A dilute two-dimensional Bose gas with four repulsive steps

Spinless bosons fill the plane, with ħ = mass = 1 and a pair potential v(r) that is 100 up to r = 0.3, 36 up to r = 0.5, 25 up to r = 0.8, 4 up to r = 1 and 0 beyond. We bound the ground-state energy per particle, e, in the thermodynamic limit, at the densities n = 0.0005, n = 2×10⁻¹², n = 10⁻²⁵ and n = 2×10⁻⁴¹.

Bounds on e are rounded outwards (lower ones down, upper ones up), and the gaps between them come from the printed numbers. Each k² is rounded down.

Solve ∇²f = vf outwards, with I₀(κr) and K₀(κr), κ = √v: κ = 10 gives f′/f = 8.100 at r = 0.3, κ = 6 gives f′/f = 5.171 at r = 0.5, κ = 5 gives f′/f = 4.381 at r = 0.8 and κ = 2 gives f′/f = 2.4224 at r = 1. Matching ln(r/a) gives the scattering length a = exp(−1/2.4224) = 0.6618. Energies marked * are in units of the dilute limit, 2πn/|ln na²|.

Dyson's lemma. If −∇²f + vf = k²f has f > 0 and f′ ≥ 0 up to R, then integrating along rays in the other particles' Voronoi cells gives H ≥ k²X/2, where X counts the particles with a neighbour within R. The others form a packing, so their share is at most 2/(√3 nR²) (Thue), and e ≥ k²(1 − share)/2.

From above, take such an f with f′(b) just above 0, scaled to 1 from b on. Its product over pairs has e = (n/2)∫g(v − ½∇²ln f) (Jackson–Feenberg). The bracket is nonnegative, and as f ≤ 1 the pair distribution obeys g ≤ f²/(1 − h)², with h = n∫(1 − f²). So e ≤ e₂/(1 − h)², where e₂ = (n/2)∫(f′² + vf²).

Quantity | n = 0.0005 | n = 2×10⁻¹² | n = 10⁻²⁵ | n = 2×10⁻⁴¹
na² | 0.000219 | 8.76×10⁻¹³ | 4.38×10⁻²⁶ | 8.76×10⁻⁴²
R | 64 | 1.1×10⁶ | 4.7×10¹² | 3.4×10²⁰
k² | 0.000126 | 1.21×10⁻¹³ | 3.13×10⁻²⁷ | 3.68×10⁻⁴³
packed share | 0.5638 | 0.4771 | 0.5227 | 0.4994
e* ≥ | 0.0737 | 0.0698 | 0.0694 | 0.0692
b | 20 | 300000 | 1.5×10¹² | 8×10¹⁹
h | 0.0961 | 0.0222 | 0.01256 | 0.00438
e₂* | 1.3148 | 1.0855 | 1.03508 | 1.0277
e* ≤ | 1.6093 | 1.1354 | 1.0616 | 1.0368

Cells (Lieb–Yngvason). In Neumann cells of side ℓ, keep a share η of the kinetic energy, with gap Δ = ηπ²/(2ℓ²), and turn the rest into UX, with U = (1 − η)k²/2. In the constant state |0⟩ of p particles, let q be the chance that a pair is within R, and q₀ ≤ 1 its value without walls. Then ⟨X⟩ ≥ x = p(q/q₀)(1 − (1 − q₀)^(p−1)), and counting pairs gives ⟨X²⟩/⟨X⟩ ≤ w = min(p, p(p − 1)q[2 + (p − 2)(4q₀ + (p − 3)q)]/x). Since X ≥ X|0⟩⟨0|X/⟨X⟩, the cell's energy Eₚ is at least the smaller root of E² − (Δ + Uw)E + ΔUx, and E₁ = 0. If Eₚ ≥ μp − c up to a p at which Eₚ ≥ μp, superadditivity extends that to all p, and e ≥ μ − c/(nℓ²). The tables show a few p, and their x, w and Eₚ* use unrounded inputs.

n = 0.0005: ℓ = 62, R = 22, k² = 0.00147 and η = 0.62 give Δ* = 2.13, U* = 0.749 and q = 0.2843. Take μ* = 0.2084.
p | 2 | 3 | 4
x | 0.5687 | 1.369 | 2.240
w | 2.000 | 3.000 | 4.000
Eₚ* | 0.2705 | 0.5749 | 0.8337
Eₚ* − μ*p | −0.1463 | −0.0503 | 0.0001
The worst of all p ≤ 4 is p = 1, so e* ≥ 0.2084 − 0.2084/1.922, which certifies 0.0999.

n = 2×10⁻¹²: ℓ = 10⁶, R = 330000, k² = 1.48×10⁻¹² and η = 0.44 give Δ* = 4.80, U* = 0.916 and q = 0.2522. Take μ* = 0.3447.
p | 2 | 4 | 6
x | 0.5044 | 2.109 | 3.878
w | 2.000 | 4.000 | 6.000
Eₚ* | 0.3531 | 1.293 | 2.073
Eₚ* − μ*p | −0.3363 | −0.0858 | 0.0048
The worst of all p ≤ 6 is p = 1, so e* ≥ 0.3447 − 0.3447/2, which certifies 0.172.

n = 10⁻²⁵: ℓ = 4.5×10¹², R = 1.5×10¹², k² = 3.2×10⁻²⁶ and η = 0.28 give Δ* = 6.34, U* = 1.07 and q = 0.2565. Take μ* = 0.4331.
p | 2 | 4 | 6
x | 0.5129 | 2.128 | 3.893
w | 2.000 | 4.000 | 6.000
Eₚ* | 0.4326 | 1.602 | 2.600
Eₚ* − μ*p | −0.4336 | −0.1304 | 0.0014
The worst of all p ≤ 6 is p = 2, so e* ≥ 0.4331 − 0.4336/2.025, which certifies 0.218.

n = 2×10⁻⁴¹: ℓ = 3.7×10²⁰, R = 9.2×10¹⁹, k² = 5.17×10⁻⁴² and η = 0.36 give Δ* = 9.76, U* = 1.24 and q = 0.1551. Take μ* = 0.4792.
p | 2 | 6 | 9
x | 0.3103 | 3.165 | 5.912
w | 2.000 | 6.000 | 9.000
Eₚ* | 0.3159 | 2.635 | 4.314
Eₚ* − μ*p | −0.6425 | −0.2402 | 0.0012
The worst of all p ≤ 9 is p = 2, so e* ≥ 0.4792 − 0.6425/2.738, which certifies 0.244.

Result | n = 0.0005 | n = 2×10⁻¹² | n = 10⁻²⁵ | n = 2×10⁻⁴¹
e* ≥, cells reoptimized for Temple's Ux(Δ − Uw)/(Δ − Ux) | 0.0795 | 0.139 | 0.193 | 0.226
best gap/upper bound | 94% | 85% | 79% | 76%